Bounds on the magnetization curve of the spin-1 Heisenberg antiferromagnet on a modulated simple cubic lattice, J = (1, 2/3, 1/3, 1/4)

Spins 1 sit on an infinite simple cubic lattice with a periodic pattern of couplings. Its 3D cell has two sites (A1, A2), and A1(1,0,0) is A1 shifted by (1,0,0) cells. Each cell's six bonds form four symmetry classes:
class 1, J₁ = 1: A1–A1(1,0,0), A2–A2(0,1,0) (making chains)
class 2, J₂ = 2/3: A1–A2(0,0,−1) (making dimers)
class 3, J₃ = 1/3: A1–A1(0,1,0), A2–A2(1,0,0) (making chains)
class 4, J₄ = 1/4: A1–A2 (making dimers)
H = Σ J Sᵢ·Sⱼ − h Σ Sᶻᵢ counts each bond once, with ħ = 1. Bound the ground-state energy per site e at every h ≥ 0, and the field h* at which all spins become polarized.

Decimal bounds and ranges are rounded outwards (lower ends down, upper ends up). Gaps and the trial energy's size come from the rounded bounds.

Let c₁, c₂, c₃, c₄ be the mean of ⟨S·S⟩ over each class, and m that of ⟨Sᶻ⟩. Then e = c₁ + (1/3)c₂ + (1/3)c₃ + (1/8)c₄ − hm. A piece with total spin T has Tᶻ ≤ T, so any rising line under its levels, plotted against T, is an operator inequality in Tᶻ. Averaged over the piece's symmetry copies, it holds for these means in any state. S₁, S₂, … are a piece's spins as listed, and a sum of spins shares its letter with its quantum number.

The bond A1–A1(1,0,0) has levels −2, −1, 1 at T = 0, 1, 2, so c₁ ≥ max[−2, 2m − 2, 4m − 3].
The bond A1–A2(0,0,−1) likewise gives c₂ ≥ max[−2, 2m − 2, 4m − 3].
The bond A1–A1(0,1,0) likewise gives c₃ ≥ max[−2, 2m − 2, 4m − 3].
The bond A1–A2 likewise gives c₄ ≥ max[−2, 2m − 2, 4m − 3].
(a) On the four-arm star {A1, A1(1,0,0), A1(−1,0,0), A1(0,1,0), A2(0,0,−1)}, K = S₂+S₃+S₄+S₅ and T = S₁+K give S₁·K = (1/2)T(T+1) − (1/2)K(K+1) − 1. Its lowest level for each T is −2, −3, −4, −5, −1, 4 at T = 0, 1, 2, 3, 4, 5, and Tᶻ averages to 5m. So
  2c₁ + c₂ + c₃ ≥ max[−5, 20m − 17, 25m − 21].
(b) On the square {A1, A1(1,1,0), A1(1,0,0), A1(0,1,0)} (opposite corners first), K = S₁+S₂, L = S₃+S₄ and T = K+L give K·L = (1/2)T(T+1) − (1/2)L(L+1) − (1/2)K(K+1). Its lowest level for each T is −6, −5, −3, 0, 4 at T = 0, 1, 2, 3, 4, and Tᶻ averages to 4m. So
  2c₁ + 2c₃ ≥ max[−6, 4m − 6, 8m − 7, 12m − 9, 16m − 12].
(c) The square {A1, A2(1,0,−1), A1(1,0,0), A2(0,0,−1)} (opposite corners first) has the levels of (b), and Tᶻ averages to 4m. So
  c₁ + 2c₂ + c₃ ≥ max[−6, 4m − 6, 8m − 7, 12m − 9, 16m − 12].
(d) The four-arm star {A1, A2, A1(1,0,0), A1(−1,0,0), A2(0,0,−1)} has the levels of (a), and Tᶻ averages to 5m. So
  2c₁ + c₂ + c₄ ≥ max[−5, 20m − 17, 25m − 21].

Minimizing e under these, with c₁ ≤ 1, c₂ ≤ 1, c₃ ≤ 1, c₄ ≤ 1 and |m| ≤ 1, gives a broken line:
h | optimal c₁, c₂, c₃, c₄ | optimal m | e ≥
0 to 2/3 | −2, 0, −1, −1 | 0 | −59/24
2/3 to 11/12 | −3/2, −1, −1, −1 | 1/4 | −55/24 − (1/4)h
11/12 to 31/12 | −23/16, −19/16, −15/16, −15/16 | 9/32 | −869/384 − (9/32)h
31/12 to 43/12 | −21/16, −17/16, −13/16, −21/16 | 11/32 | −269/128 − (11/32)h
43/12 to 37/6 | −1, −3/4, −1/2, −1 | 1/2 | −37/24 − (1/2)h
37/6 to 43/6 | 0, 0, 0, 0 | 3/4 | −(3/4)h
above 43/6 | 1, 1, 1, 1 | 1 | 43/24 − h
As e is concave in h, and its slope is at least −1, only the corners need proof, each by a positive combination of the inequalities. For example:
  h = 0: e = (5/24)c₁ + (5/24)(2c₁ + c₂ + c₃) + (1/8)(c₁ + c₃) + (1/8)(2c₁ + c₂ + c₄) ≥ −5/12 − 25/24 − 3/8 − 5/8 = −59/24
  h = 31/12: e = (5/12)(c₁ − 2m) + (11/48)(c₁ + c₃ − 4m) + (5/48)(c₁ + 2c₂ + c₃ − 8m) + (1/8)(2c₁ + c₂ + c₄) ≥ −5/6 − 77/96 − 35/48 − 5/8 = −287/96
  h = 43/6: e = (c₁ − 4m) + (1/3)(c₂ − 4m) + (1/3)(c₃ − 4m) + (1/8)(c₄ − 4m) ≥ −3 − 1 − 1 − 3/8 = −43/8

Trial states give upper bounds. In the cone state the spins have azimuth 0° at A1, 180° at A2, advancing by 180°, 180° and 0° per cell along the axes, and one polar angle θ. So e ≤ −(43/24) sin²θ + (43/24) cos²θ − h cos θ, which is least at cos θ = (6/43)h, up to 1.
State 1 has all spins up: c₁ = 1, c₂ = 1, c₃ = 1, c₄ = 1 and m = 1, so e ≤ 43/24 − h.

The pieces are added one at a time below. Gaps are relative to 1.791, the size of the trial energy at h = 0. The last column is what the inequalities allow once e is at most the trial energy, before that is rounded.
h | e ≥ from bonds | with (a) | with (b) | with (c) | with (d) | e ≤ | gap | m over its saturated value
0 | −3.584 | −2.584 | −2.584 | −2.584 | −2.459 | −1.791 (cone) | 37% | ≤ 0.44
2 | −3.584 | −2.990 | −2.922 | −2.889 | −2.826 | −2.070 (cone) | 42% | ≤ 0.62
4 | −3.792 | −3.792 | −3.625 | −3.542 | −3.542 | −2.907 (cone) | 35% | 0.13 to 0.78
6 | −4.792 | −4.792 | −4.625 | −4.542 | −4.542 | −4.303 (cone) | 13% | 0.40 to 0.92

Above h = 43/6 the lower bound equals the polarized state's energy, so h* ≤ 43/6 < 7.167. The cone is lower than that state up to h = 43/6. So h* = 43/6 exactly.